Three-index conditions on a few orbitals: triplet H₂BB with B2–H1 at 2.4 Å, (6e, 8o)

The model geometry, chosen for the triplet, is planar C2v, with these bond lengths in Å: B1–B2 1.60; B2–H1, B2–H2 1.21. Angle: H1–B2–H2 122°. From there B2–H1 is set to 2.4 Å, the pieces moving rigidly. H is the Coulomb Hamiltonian of 6 electrons in the 8 natural orbitals of a ³A″ CASSCF/def2-SVP solution, with 3 inner orbitals (3 a′) kept full. This finite model is defined by its integrals in double precision, and its lower bounds say nothing about the continuum.

Orbitals (Cs labels; main atomic weights):
1 (a′): σ(B1–B2); B1 2s 42%, B2 2p 29%
2 (a′): σ(B2–H1); H1 1s 51%, B2 2p 34%
3 (a′): on B1; B1 2p 60%, B1 2s 33%
4 (a″): π(B1–B2); B1 2p 65%, B2 2p 35%
5 (a′): σ*(B2–H1); H1 1s 46%, B2 2p 30%
6 (a′): mixed; B1 2p 78%, B2 2p 13%
7 (a″): π*(B1–B2); B2 2p 61%, B1 2p 35%
8 (a′): σ*(B1–B2); B2 2p 30%, B1 2p 26%, B1 2s 22%

The determinant Φ with occupations |22110000⟩ and unpaired spins up lies at −50.1769 hartree. E is H's lowest triplet eigenvalue, in millihartree (mEh) from there, and −E will be called the correlation energy. On which orbitals must T1 and T2′ be imposed to mend the DQG lower bound?

Energy bounds are rounded outwards (lower ones down, upper ones up). The gaps and percentages that follow come from the printed numbers.

⟨H⟩ is linear in the one- and two-electron density matrices (the moments), so its minimum under conditions that every state obeys is a lower bound, here certified in interval arithmetic. The minimizing moments are called the optimum. With annihilators a, occupations n = a†a and their total N, ⟨B†B⟩ ≥ 0 for any linear combination B of monomials aa (D), a†a† (Q) or a†a (G). For aaa (T1) or a†aa (T2), the three-electron terms cancel in ⟨B†B + BB†⟩ ≥ 0. T2′ is ⟨B†B + CC†⟩ ≥ 0, where C is of type a†aa and B adds single annihilators to it. With S_z = S = 1, the sum rules are ⟨X(N↑ − 4)⟩ = ⟨X(N↓ − 2)⟩ = ⟨XS₊⟩ = 0 for X = 1 or a†a.

Full CI (768 ³A″ functions) gives a state Ψ with the leading weights |22110000⟩ 0.792, |20112000⟩ 0.129, |21111000⟩ 0.020, |20211000⟩ 0.0061, |21012000⟩ 0.0049, |21100110⟩ 0.0045 and occupations 1.959, 1.671, 0.999, 0.985, 0.316, 0.028, 0.027, 0.015. Ψ proves E ≤ −105.767 and is numerically exact, so a lower bound's gap to that is its own slack. DQG gives E ≥ −120.23 in 1.7 s, a gap of 14.463 mEh, or 14% of the correlation energy.

Restricted to k orbitals, T1 and T2′ are matrices with one row for each operator, or C(2k,3) + 2k C(2k,2) + 2k rows. The DQG optimum, with (uncertified) occupations 1.943, 1.634, 0.999, 0.974, 0.344, 0.047, 0.040, 0.019, violates them by over 10⁻⁵ on 2 of the 28 pairs, 22 of the 56 triples and 60 of the 70 quadruples of orbitals. An eigenvalue is the least value of a condition's mean square over B with coefficients of norm 1. Each line below adds the conditions on one of the most violated sets to DQG, or on all sets of a size at once, as separate matrices.
orbitals | rows | lowest eigenvalue | E ≥ | DQG gap closed
{4,7} | 32 | −0.0014 | −120.22 | 0.1%
{4,6} | 32 | −0.00077 | −120.23 | 0%
{3,4,7} | 116 | −0.0061 | −120.18 | 0.3%
{2,5,6} | 116 | −0.0057 | −120.18 | 0.3%
{1,4,7} | 116 | −0.0057 | −120.17 | 0.4%
{2,4,5,7} | 288 | −0.010 | −120.02 | 1.5%
{1,2,3,5} | 288 | −0.0095 | −119.66 | 3.9%
{1,2,3,6} | 288 | −0.0084 | −119.85 | 2.6%
{1,2,5,6} | 288 | −0.0077 | −119.93 | 2.1%
all pairs | 896 | – | −120.22 | 0.1%
all triples | 6496 | – | −119.89 | 2.4%

Now grow the best of those quadruples, 1 [σ(B1–B2)], 2 [σ(B2–H1)], 3 [on B1] and 5 [σ*(B2–H1)], by adding each time the orbital that exposes the lowest eigenvalue. The DQG optimum violates T1 on the set. Take B₁ = a₅↓a₅↑a₃↓, B₂ = a₅↓a₅↑a₂↓ and B₃ = a₅↓a₂↓a₂↑ (braces are anticommutators).
rounded mean of | Ψ | DQG
{B₁†, B₁} = n₃↓n₅↑n₅↓ + (1−n₃↓)(1−n₅↑)(1−n₅↓) = 1 − n₃↓ − n₅↑ − n₅↓ + n₃↓n₅↑ + n₃↓n₅↓ + n₅↑n₅↓ | 0.8152 | 0.7895
{B₂†, B₂} = n₂↓n₅↑n₅↓ + (1−n₂↓)(1−n₅↑)(1−n₅↓) | 0.0070 | 0.0217
{B₃†, B₃} = n₂↑n₂↓n₅↓ + (1−n₂↑)(1−n₂↓)(1−n₅↓) | 0.0097 | 0.0096
{B₁†, B₂} = [n₅↑n₅↓ − (1−n₅↑)(1−n₅↓)]a†₃↓a₂↓ = −(1 − n₅↑ − n₅↓)a†₃↓a₂↓ | 0.0187 | 0.0035
{B₁†, B₃} = [n₅↓ + (1−n₅↓)]a†₃↓a†₅↑a₂↓a₂↑ = a†₃↓a†₅↑a₂↓a₂↑ | −0.0701 | −0.0771
{B₂†, B₃} = −[n₂↓n₅↓ − (1−n₂↓)(1−n₅↓)]a†₅↑a₂↑ = (1 − n₂↓ − n₅↓)a†₅↑a₂↑ | 0.0020 | 0.0088
For B = B₁ − 3B₂ + 8B₃, the last column gives ⟨B†B + BB†⟩ = 0.7895 + 9×0.0217 + 64×0.0096 − 6×0.0035 − 16×0.0771 − 48×0.0088 = −0.0778, against 0.1692 in Ψ.
The DQG optimum violates T2′ on the set. Take B₁ = a†₁↓a₅↑a₃↓, B₂ = a†₁↓a₅↓a₅↑ and B₃ = a†₁↓a₂↓a₂↑.
rounded mean of | Ψ | DQG
{B₁†, B₁} = (1−n₁↓)n₃↓n₅↑ + n₁↓(1−n₃↓)(1−n₅↑) = n₁↓ − n₁↓n₃↓ − n₁↓n₅↑ + n₃↓n₅↑ | 0.8084 | 0.7974
{B₂†, B₂} = (1−n₁↓)n₅↑n₅↓ + n₁↓(1−n₅↑)(1−n₅↓) | 0.8068 | 0.7950
{B₃†, B₃} = (1−n₁↓)n₂↑n₂↓ + n₁↓(1−n₂↑)(1−n₂↓) | 0.1580 | 0.1302
{B₁†, B₂} = −[(1−n₁↓)n₅↑ − n₁↓(1−n₅↑)]a†₃↓a₅↓ = (n₁↓ − n₅↑)a†₃↓a₅↓ | −0.0007 | 0.0007
{B₁†, B₃} = [(1−n₁↓) + n₁↓]a†₃↓a†₅↑a₂↓a₂↑ = a†₃↓a†₅↑a₂↓a₂↑ | −0.0701 | −0.0771
{B₂†, B₃} = [(1−n₁↓) + n₁↓]a†₅↑a†₅↓a₂↓a₂↑ = a†₅↑a†₅↓a₂↓a₂↑ | −0.3276 | −0.3148
For B = B₁ + 4B₂ + 10B₃, the last column gives ⟨B†B + BB†⟩ = 0.7974 + 16×0.7950 + 100×0.1302 + 8×0.0007 − 20×0.0771 − 80×0.3148 = −0.1830, against 1.9016 in Ψ. With 288 rows on {1,2,3,5} (1.8 s), E ≥ −119.66: 3.9% of the DQG gap is closed.

Adding orbital 4, 6, 7 or 8 would expose an eigenvalue of −0.0048, −0.014, −0.0014 or −0.0049, so 6 [mixed] is next. The previous optimum violates T1 on the enlarged set. For B = a₆↑a₅↑a₂↑, {B†, B} = n₂↑n₅↑n₆↑ + (1−n₂↑)(1−n₅↑)(1−n₆↑) = 1 − n₂↑ − n₅↑ − n₆↑ + n₂↑n₅↑ + n₂↑n₆↑ + n₅↑n₆↑ has the mean 0.0013 in Ψ, but −0.0015 in that optimum.
The previous optimum violates T2′ on the enlarged set. Take B₁ = a†₆↓a₅↑a₂↑ and B₂ = a†₆↓a₆↑a₂↑.
rounded mean of | Ψ | optimum
{B₁†, B₁} = n₂↑n₅↑(1−n₆↓) + (1−n₂↑)(1−n₅↑)n₆↓ = n₆↓ + n₂↑n₅↑ − n₂↑n₆↓ − n₅↑n₆↓ | 0.0189 | 0.0408
{B₂†, B₂} = n₂↑n₆↑(1−n₆↓) + (1−n₂↑)(1−n₆↑)n₆↓ | 0.0039 | 0.0019
{B₁†, B₂} = [n₂↑(1−n₆↓) − (1−n₂↑)n₆↓]a†₅↑a₆↑ = (n₂↑ − n₆↓)a†₅↑a₆↑ | −0.0021 | −0.0105
In the last column the cross term's size exceeds the Cauchy–Schwarz limit √(0.0408×0.0019) = 0.0088. For B = B₁ + 3B₂, ⟨B†B + BB†⟩ = 0.0408 + 9×0.0019 − 6×0.0105 = −0.0051, against 0.0414 in Ψ. With 580 rows on {1,2,3,5,6} (3.5 s), E ≥ −117.22: 21% of the DQG gap is closed.

Adding orbital 4, 7 or 8 would expose an eigenvalue of −0.010, −0.0070 or −0.0076, so 4 [π(B1–B2)] is next. The previous optimum violates T1 on the enlarged set. Take B₁ = a₅↓a₄↑a₃↑, B₂ = a₅↑a₄↓a₃↑, B₃ = a₄↑a₃↓a₂↑ and B₄ = a₄↓a₃↑a₂↑, with {B₂†, B₃} = 0.
rounded mean of | Ψ | optimum
{B₁†, B₁} = n₃↑n₄↑n₅↓ + (1−n₃↑)(1−n₄↑)(1−n₅↓) = 1 − n₃↑ − n₄↑ − n₅↓ + n₃↑n₄↑ + n₃↑n₅↓ + n₄↑n₅↓ | 0.139162 | 0.147079
{B₂†, B₂} = n₃↑n₄↓n₅↑ + (1−n₃↑)(1−n₄↓)(1−n₅↑) | 0.016259 | 0.020820
{B₃†, B₃} = n₂↑n₃↓n₄↑ + (1−n₂↑)(1−n₃↓)(1−n₄↑) | 0.008977 | 0.018090
{B₄†, B₄} = n₂↑n₃↑n₄↓ + (1−n₂↑)(1−n₃↑)(1−n₄↓) | 0.012671 | 0.017073
{B₁†, B₂} = [n₃↑ + (1−n₃↑)]a†₄↑a†₅↓a₅↑a₄↓ = a†₄↑a†₅↓a₅↑a₄↓ | −0.006632 | −0.009965
{B₁†, B₃} = −[n₄↑ + (1−n₄↑)]a†₃↑a†₅↓a₃↓a₂↑ = −a†₃↑a†₅↓a₃↓a₂↑ | −0.012464 | −0.007619
{B₁†, B₄} = −[n₃↑ + (1−n₃↑)]a†₄↑a†₅↓a₄↓a₂↑ = −a†₄↑a†₅↓a₄↓a₂↑ | −0.036685 | −0.047448
{B₂†, B₄} = [n₃↑n₄↓ − (1−n₃↑)(1−n₄↓)]a†₅↑a₂↑ = −(1 − n₃↑ − n₄↓)a†₅↑a₂↑ | 0.000338 | −0.000832
{B₃†, B₄} = [n₂↑ + (1−n₂↑)]a†₃↓a†₄↑a₄↓a₃↑ = a†₃↓a†₄↑a₄↓a₃↑ | 0.003184 | −0.001716
For B = 5B₁ + 3B₂ + 3B₃ + 14B₄, the last column gives ⟨B†B + BB†⟩ = 25×0.147079 + 9×0.020820 + 9×0.018090 + 196×0.017073 − 30×0.009965 − 30×0.007619 − 140×0.047448 − 84×0.000832 − 84×0.001716 = −0.010799, against 0.776758 in Ψ.
The previous optimum violates T2′ on the enlarged set. Take B₁ = a†₅↑a₂↓a₁↓, B₂ = a†₄↑a₄↓a₁↓ and B₃ = a†₃↑a₃↓a₁↓.
rounded mean of | Ψ | optimum
{B₁†, B₁} = n₁↓n₂↓(1−n₅↑) + (1−n₁↓)(1−n₂↓)n₅↑ = n₅↑ + n₁↓n₂↓ − n₁↓n₅↑ − n₂↓n₅↑ | 0.80085 | 0.78352
{B₂†, B₂} = n₁↓(1−n₄↑)n₄↓ + (1−n₁↓)n₄↑(1−n₄↓) | 0.02568 | 0.01797
{B₃†, B₃} = n₁↓(1−n₃↑)n₃↓ + (1−n₁↓)n₃↑(1−n₃↓) | 0.01596 | 0.01681
{B₁†, B₂} = −[n₁↓ + (1−n₁↓)]a†₂↓a†₄↑a₅↑a₄↓ = −a†₂↓a†₄↑a₅↑a₄↓ | −0.09036 | −0.11645
{B₁†, B₃} = −[n₁↓ + (1−n₁↓)]a†₂↓a†₃↑a₅↑a₃↓ = −a†₂↓a†₃↑a₅↑a₃↓ | −0.03081 | −0.01579
{B₂†, B₃} = [n₁↓ + (1−n₁↓)]a†₃↑a†₄↓a₄↑a₃↓ = a†₃↑a†₄↓a₄↑a₃↓ | 0.00318 | −0.00172
For B = B₁ + 7B₂ + 2B₃, the last column gives ⟨B†B + BB†⟩ = 0.78352 + 49×0.01797 + 4×0.01681 − 14×0.11645 − 4×0.01579 − 28×0.00172 = −0.01033, against 0.82377 in Ψ. With 1,024 rows on {1,2,3,4,5,6} (3.9 s), E ≥ −116.35: 27% of the DQG gap is closed.

Adding orbital 7 or 8 would expose an eigenvalue of −0.015 or −0.0076, so 7 [π*(B1–B2)] is next. With 1,652 rows on {1,2,3,4,5,6,7} (7.8 s), E ≥ −112.67: 52% of the DQG gap is closed.

Orbital 8 [σ*(B1–B2)] comes last. With 2,496 rows on {1,2,3,4,5,6,7,8} (28 s), E ≥ −106.431: 95% of the DQG gap is closed, and 0.664 mEh (0.63% of the correlation energy) is left.

So 7 of the 8 orbitals, with 66% of the rows, bring 55% of what all 8 gain.